What does it cost to align the spins of Bk⁴⁸⁺?

Bk⁴⁸⁺ (indium-like berkelium) has 49 electrons and a fixed nucleus, with H = Σᵢ(−½∇ᵢ² − 97/rᵢ) + W (continuum, nonrelativistic, atomic units), where W sums 1/rᵢⱼ over 1176 pairs. Bound the lowest energy E(S) at total spin S = 1/2, 9/2, 15/2, 23/2, 29/2, 37/2, 39/2, 47/2 and 49/2, and compare it with the ground state's, E₀.

Bounds, including those on the percentage cost of full polarization, are rounded outwards (lower ones down, upper ones up). Gaps and percentages come from the printed numbers.

The Hartree–Fock determinant [Kr] 4d¹⁰ 4f³ ⁴I° gives E₀ ≤ −27602. A multiplet of spin S or more has a component with 49/2 + S electrons up and 49/2 − S down, which fill levels separately. Without W, shell n holds n² of each at −4704.5/n²:

S | up, by shell | down, by shell | Σ 1/(2n²) | E(S) ≥
1/2 | 1 + 4 + 9 + 11 | 1 + 4 + 9 + 10 | 117/32 | −34402
9/2 | 1 + 4 + 9 + 15 | 1 + 4 + 9 + 6 | 117/32 | −34402
15/2 | 1 + 4 + 9 + 16 + 2 | 1 + 4 + 9 + 3 | 2907/800 | −34190
23/2 | 1 + 4 + 9 + 16 + 6 | 1 + 4 + 8 | 802/225 | −33538
29/2 | 1 + 4 + 9 + 16 + 9 | 1 + 4 + 5 | 778/225 | −32535
37/2 | 1 + 4 + 9 + 16 + 13 | 1 + 4 + 1 | 746/225 | −31197
39/2 | 1 + 4 + 9 + 16 + 14 | 1 + 4 | 82/25 | −30862
47/2 | 1 + 4 + 9 + 16 + 18 | 1 | 143/50 | −26910
49/2 | 1 + 4 + 9 + 16 + 19 | 0 | 119/50 | −22394

This already excludes S ≥ 47/2 for the ground state. Smearing the 49 electrons to Gaussians of width s lowers their repulsion, and their difference from a screening charge (charges q shaped like exp(−r²/a²)) has a positive Coulomb energy. Dropping that square gives Onsager's inequality W ≥ Σᵢu(rᵢ) − D, with u(r) = maxₛ[Σq erf(r/√(a² + s²))/r − 1/(√(2π)s)] and D = ΣΣqq′/√(π(a² + a′²)). That leaves independent electrons, whose lowest levels we add up. In −½∇² − 97/r + u with no condition on the spin, (q, a) = (1.7, 0.015), (5.3, 0.041), (15.8, 0.1), (26.2, 0.26) gives D ≤ 6271.33 and, per electron, the lower bounds 1s² −4234.15, 2s² −816.15, 2p⁶ −795.52, 3s² −270.65, 3p⁶ −260.34, 3d¹⁰ −240.77, 4s² −121.58, 4p⁶ −116.68, 4d¹⁰ −107.63, 4f³ −95.86, so E₀ ≥ −21691.88 − 6271.33 ≥ −27964.

Refitting the screening for each S, and taking a determinant of that spin, brackets each excitation energy:

S | determinant | E(S) ≤ | E(S) ≥ | E(S) − E₀
1/2 | [Kr] 4d¹⁰ 4f³ | −27601 | −27964 | 0 to 363
9/2 | [Kr] 4d⁷ 4f⁶ | −27568 | −27928 | 0 to 396
15/2 | [Ar] 3d¹⁰ 4s² 4p⁵ 4d⁵ 4f⁷ 5s 5p | −27472 | −27826 | 0 to 492
23/2 | [Ar] 3d⁹ 4s 4p³ 4d⁵ 4f⁷ 5s 5p³ 5d² | −27141 | −27478 | 124 to 823
29/2 | [Ar] 3d⁶ 4s 4p³ 4d⁵ 4f⁷ 5s 5p³ 5d⁵ | −26592 | −26908 | 694 to 1372
37/2 | [Ne] 3s² 3p³ 3d⁵ 4s 4p³ 4d⁵ 4f⁷ 5s 5p³ 5d⁵ 5f⁴ | −25752 | −26036 | 1566 to 2212
39/2 | [Ne] 3s 3p³ 3d⁵ 4s 4p³ 4d⁵ 4f⁷ 5s 5p³ 5d⁵ 5f⁵ | −25525 | −25799 | 1803 to 2439
47/2 | 1s² 2s 2p³ 3s 3p³ 3d⁵ 4s 4p³ 4d⁵ 4f⁷ 5s 5p³ 5d⁵ 5f⁷ 5g² | −22351 | −22560 | 5042 to 5613
49/2 | 1s 2s 2p³ 3s 3p³ 3d⁵ 4s 4p³ 4d⁵ 4f⁷ 5s 5p³ 5d⁵ 5f⁷ 5g³ | −18070 | −18242 | 9360 to 9894

Here are the certificates for four of these rows. For S = 15/2, (q, a) = (1.7, 0.015), (6.7, 0.044), (18.5, 0.12), (21.8, 0.28) and D ≤ 6187.48 (the unrounded sum of self-energies near 76.9, 407, 1138, 677 and cross terms near 276, 293, 149, 1094, 581, 1494). For S = 23/2, (q, a) = (2, 0.016), (8, 0.05), (20.9, 0.14), (17.7, 0.34) and D ≤ 5887.97 (the unrounded sum of self-energies near 99.7, 511, 1245, 368 and cross terms near 344, 335, 117, 1269, 465, 1135). For S = 39/2, (q, a) = (2.2, 0.017), (8.1, 0.053), (15.8, 0.15), (22.9, 0.4) and D ≤ 4939.64 (the unrounded sum of self-energies near 114, 494, 664, 523 and cross terms near 361, 260, 142, 908, 519, 956). For S = 49/2, (q, a) = (1.7, 0.024), (5.3, 0.065), (15.3, 0.16), (26.6, 0.39) and D ≤ 4008.19 (the unrounded sum of self-energies near 48.0, 172, 584, 724 and cross terms near 147, 181, 131, 530, 402, 1089). Lower bounds on the filled levels:

subshell | S = 15/2 | S = 23/2 | S = 39/2 | S = 49/2
1s | 1↑ 1↓ −4237.87 | 1↑ 1↓ −4249.16 | 1↑ 1↓ −4292.36 | 1↑ −4398.19
2s | 1↑ 1↓ −818.96 | 1↑ 1↓ −828.39 | 1↑ 1↓ −864.38 | 1↑ −917.58
2p | 3↑ 3↓ −798.48 | 3↑ 3↓ −808.32 | 3↑ 3↓ −845.90 | 3↑ −907.28
3s | 1↑ 1↓ −271.96 | 1↑ 1↓ −278.49 | 1↑ −301.25 | 1↑ −322.27
3p | 3↑ 3↓ −261.74 | 3↑ 3↓ −268.55 | 3↑ −292.51 | 3↑ −316.00
3d | 5↑ 5↓ −242.45 | 5↑ 4↓ −249.85 | 5↑ −276.65 | 5↑ −303.65
4s | 1↑ 1↓ −122.80 | 1↑ −126.33 | 1↑ −136.53 | 1↑ −144.14
4p | 3↑ 2↓ −117.93 | 3↑ −121.56 | 3↑ −132.19 | 3↑ −140.53
4d | 5↑ −108.91 | 5↑ −112.73 | 5↑ −124.37 | 5↑ −133.50
4f | 7↑ −96.97 | 7↑ −101.17 | 7↑ −114.50 | 7↑ −123.51
5s | 1↑ −69.44 | 1↑ −70.95 | 1↑ −74.74 | 1↑ −77.68
5p | 1↑ −67.04 | 3↑ −68.57 | 3↑ −72.49 | 3↑ −75.67
5d | empty | 2↑ −64.27 | 5↑ −68.45 | 5↑ −71.81
5f | empty | empty | 5↑ −63.41 | 7↑ −66.45
5g | empty | empty | empty | 3↑ −60.06

So E(15/2) ≥ −21638.47 − 6187.48 ≥ −27826, E(23/2) ≥ −21590.00 − 5887.97 ≥ −27478, E(39/2) ≥ −20858.87 − 4939.64 ≥ −25799 and E(49/2) ≥ −14233.00 − 4008.19 ≥ −18242. As −27478 > −27602, every ground state of Bk⁴⁸⁺ has S ≤ 21/2. S = 15/2 is not excluded: its determinant is 130 above the best one, but its gap is 354. Between neighbouring rows the bounds prove E(23/2) < E(29/2), E(29/2) < E(37/2), E(39/2) < E(47/2) and E(47/2) < E(49/2).

Each gap, split by evaluating the steps in the determinant, against its exchange energy X (uncertified):

S | gap | smearing loss | dropped square | the rest | X | gap/X
1/2 | 363 | 159 | 201 | 3 | 381 | 0.95
9/2 | 360 | 158 | 199 | 3 | 384 | 0.94
15/2 | 354 | 154 | 197 | 3 | 382 | 0.93
23/2 | 337 | 146 | 188 | 3 | 376 | 0.90
29/2 | 316 | 136 | 177 | 3 | 364 | 0.87
37/2 | 284 | 120 | 161 | 3 | 356 | 0.80
39/2 | 274 | 116 | 156 | 2 | 356 | 0.77
47/2 | 209 | 84 | 122 | 3 | 328 | 0.64
49/2 | 172 | 64 | 106 | 2 | 305 | 0.56

From S = 1/2 to 49/2 the antiparallel pairs, which no Fermi hole keeps apart, go from 600 to 0, and the smearing loss from 42% to 21% of X. Full polarization costs between 33.9% and 35.4% of the total binding energy.